A quantum dot of 19 unit cubes in three layers

Layer 1:
· · A B ·
C D E F G
H I J K ·
· · · · ·

Layer 2:
· · L · ·
· · M N ·
· O P Q ·
· · · R ·

Layer 3:
· · · · ·
· · · · ·
· · · S ·
· · · · ·

Layers are stacked along z, with x to the right and y up the page. Bound the lowest eigenvalue λ of the continuum −∇² in the union of A to S, with ψ = 0 on its surface. How is the kinetic energy shared between the directions?

Bounds, including the ranges in percent, are rounded outwards (lower ones down, upper ones up). Gaps and those ranges come from the printed bounds.

Enlarging the dot lowers λ, so the enclosing 5×4×3 box gives λ ≥ π²(1/25 + 1/16 + 1/9) ≥ 2.108. The ball of the same volume 19, with a radius just under 1.6554, lies lower too (Faber–Krahn), so λ ≥ π²/1.6554² ≥ 3.601. Along a wall-to-wall chord of length ℓ, the kinetic energy is at least π²/ℓ² per unit probability. Summed over the axis-parallel chords through a point, 1/ℓ² is 1/16 + 1/9 + 1/9 = 41/144 in K; 1/9 + 1/9 + 1/9 = 1/3 in Q; 1/25 + 1/9 + 1/4 = 361/900 in E and F; 1/16 + 1/9 + 1/4 = 61/144 in J; 1/9 + 1/9 + 1/4 = 17/36 in P; 1/16 + 1/4 + 1/4 = 9/16 in I; and no less in A, B, C, D, G, H, L, M, N, O, R and S. So λ ≥ 41π²/144 ≥ 2.810.

A plane section, which costs at least its own lowest level (certified separately), can replace two of the chords. Each cube then pays for its section and for the chord normal to it.

normal | sections and their lower bounds | a cheapest cube | λ ≥
x | AEJLMP 3.56; BFKNQRS 4.16; DIO 9.58; CH 12.33; G 19.73 | E: 3.56 + π²/25 | 3.95
y | HIJKOPQS 3.41; CDEFGMN 4.48; ABL 9.58; R 19.73 | J: 3.41 + π²/9 | 4.50
z | ABCDEFGHIJK 2.42; LMNOPQR 4.29; S 19.73 | K: 2.42 + π²/9 | 3.51

The inscribed 2×2×2 box EFJKMNPQ gives λ ≤ 3π²/4 ≤ 7.403. A better trial state mixes the normalized ground states of four boxes, each extended by zero: u₁ on EFJKMNPQ (2×2×2, level 7.403), u₂ on CDEFHIJK (4×2×1, level 12.96), u₃ on AEJLMP (1×3×2, level 13.44) and u₄ on IJKOPQ (3×1×2, level 13.44). Where they overlap, (∫uᵢuⱼ, ∫∇uᵢ·∇uⱼ) is (0.360, 2.00) for u₁u₂; (0.486, 2.94) for u₁u₃ and u₁u₄; (0.281, 1.18) for u₂u₃; (0.321, 1.79) for u₂u₄; (0.256, 1.20) for u₃u₄. These are rounded to the safe side, and ψ = 20u₁ + 3u₂ + 2u₃ + 2u₄ has ∫ψ² ≥ 547.232 and ∫|∇ψ|² ≤ 3941, so λ ≤ 7.202.

Hersch's method gives each shared face its own number p, and adds p∫ψ² over that face to the energy on one side and −p∫ψ² on the other, which changes nothing in total. Each cube then separates into intervals with these Robin coefficients at their ends (∞ at walls), and λ is at least the lowest cube's level. The table gives each interval's two coefficients and its ground state, with rounded constants and coordinates measured within the cube, and adds up the exact levels, each rounded down.

cube | x ends: ground state | y | z | level ≥
A | (∞, 0.8): sin(1.96x) | (−1.6, ∞): sinh(1.43(1−y)) | (∞, 1): sin(2.03z) | 3.83 − 2.04 + 4.11 = 5.90
B | (−0.8, ∞): sin(0.759(1−x)) | (−2.2, ∞): sinh(2.14(1−y)) | (∞, ∞): sin(πz) | 0.57 − 4.58 + 9.86 = 5.85
C | (∞, −2): sinh(1.92x) | (−1, ∞): (1−y) | (∞, ∞): sin(πz) | −3.67 + 9.86 = 6.19
D | (2, −2.3): cosh(2.30x + 1.3) | (−0.5, ∞): sin(1.17(1−y)) | (∞, ∞): sin(πz) | −5.31 + 1.35 + 9.86 = 5.90
E | (2.3, 0.2): sin(1.24x + 0.49) | (0.1, 1.6): cos(1.07y − 0.093) | (∞, 0.4): sin(1.79z) | 1.53 + 1.15 + 3.20 = 5.88
F | (−0.2, 3.7): sin(1.10(1−x) + 0.29) | (0.3, 2.2): sin(1.28(1−y) + 0.53) | (∞, 0.3): sin(1.74z) | 1.21 + 1.62 + 3.03 = 5.86
G | (−3.7, ∞): sinh(3.70(1−x)) | (∞, ∞): sin(πy) | (∞, ∞): sin(πz) | −13.66 + 9.86 + 9.86 = 6.06
H | (∞, −2.8): sinh(2.78x) | (∞, 1): sin(2.03y) | (∞, ∞): sin(πz) | −7.72 + 4.11 + 9.86 = 6.25
I | (2.8, −1.3): sinh(1.21x + 0.46) | (∞, 0.5): sin(1.84y) | (∞, 1.1): sin(2.06z) | −1.47 + 3.37 + 4.24 = 6.14
J | (1.3, 0.2): cos(1.07x − 0.88) | (∞, −0.1): sin(1.50y) | (∞, 0): sin(πz/2) | 1.14 + 2.26 + 2.46 = 5.86
K | (−0.2, ∞): sin(1.43(1−x)) | (∞, −0.3): sin(1.35y) | (∞, −0.2): sin(1.43z) | 2.05 + 1.82 + 2.05 = 5.92
L | (∞, ∞): sin(πx) | (−2, ∞): sinh(1.92(1−y)) | (−1, ∞): (1−z) | 9.86 − 3.67 = 6.19
M | (∞, 0.5): sin(1.84x) | (−0.1, 2): sin(1.01(1−y) + 0.47) | (−0.4, ∞): sin(1.26(1−z)) | 3.37 + 1.01 + 1.59 = 5.97
N | (−0.5, ∞): sin(1.17(1−x)) | (0.2, ∞): sin(1.69(1−y)) | (−0.3, ∞): sin(1.35(1−z)) | 1.35 + 2.85 + 1.82 = 6.02
O | (∞, −2): sinh(1.92x) | (∞, ∞): sin(πy) | (−1.1, ∞): sinh(0.553(1−z)) | −3.67 + 9.86 − 0.31 = 5.88
P | (2, −0.2): sin(0.925x + 0.43) | (∞, 0.1): sin(1.63y) | (0, ∞): cos(πz/2) | 0.85 + 2.66 + 2.46 = 5.97
Q | (0.2, ∞): sin(1.69(1−x)) | (3.7, −0.2): sin(1.10y + 0.29) | (0.2, 3.7): sin(1.36(1−z) + 0.35) | 2.85 + 1.21 + 1.85 = 5.91
R | (∞, ∞): sin(πx) | (∞, −3.7): sinh(3.70y) | (∞, ∞): sin(πz) | 9.86 − 13.66 + 9.86 = 6.06
S | (∞, ∞): sin(πx) | (∞, ∞): sin(πy) | (−3.7, ∞): sinh(3.70(1−z)) | 9.86 + 9.86 − 13.66 = 6.06

Hence λ ≥ 5.85, set by B, which beats the planes' 4.50. Subdividing tightens this. Each row below uses the optimal p on its grid for the lower bound, and Rayleigh–Ritz with piecewise triquadratic functions for the upper one. Graded parts grow as 1:3:5 from both ends.

parts per side | numbers p | functions | lower | upper | gap/upper | time
1 | 28 | 59 | 5.94 | 6.56 | 9.5% | 10 ms
2 equal | 340 | 799 | 6.08 | 6.43 | 5.4% | 60 ms
4 equal | 3184 | 7967 | 6.22 | 6.39 | 2.7% | 1.1 s
4 graded | 3184 | 7967 | 6.26 | 6.38 | 1.9% | 1.1 s
6 graded | 11268 | 28799 | 6.314 | 6.371 | 0.89% | 12 s

Let T be the ground state's kinetic energy along one axis. Multiplying that term by t is the same as dividing lengths along the axis by √t, and the new level is at most 6.371 + (t − 1)T.

axis | t | lower | upper | hence
x | 0.64 | 5.559 | 5.652 | T ≤ 2.26
x | 1.44 | 7.02 | 7.16 | T ≥ 1.47
y | 0.64 | 5.578 | 5.669 | T ≤ 2.21
y | 1.44 | 7.01 | 7.15 | T ≥ 1.45
z | 0.64 | 5.28 | 5.39 | T ≤ 3.04
z | 1.44 | 7.39 | 7.51 | T ≥ 2.31

With 6.314 ≤ λ ≤ 6.371, T is 23% to 36% of λ along x (the best trial state has 29.6%), 22% to 36% of λ along y (the best trial state has 29.0%) and 36% to 49% of λ along z (the best trial state has 41.4%).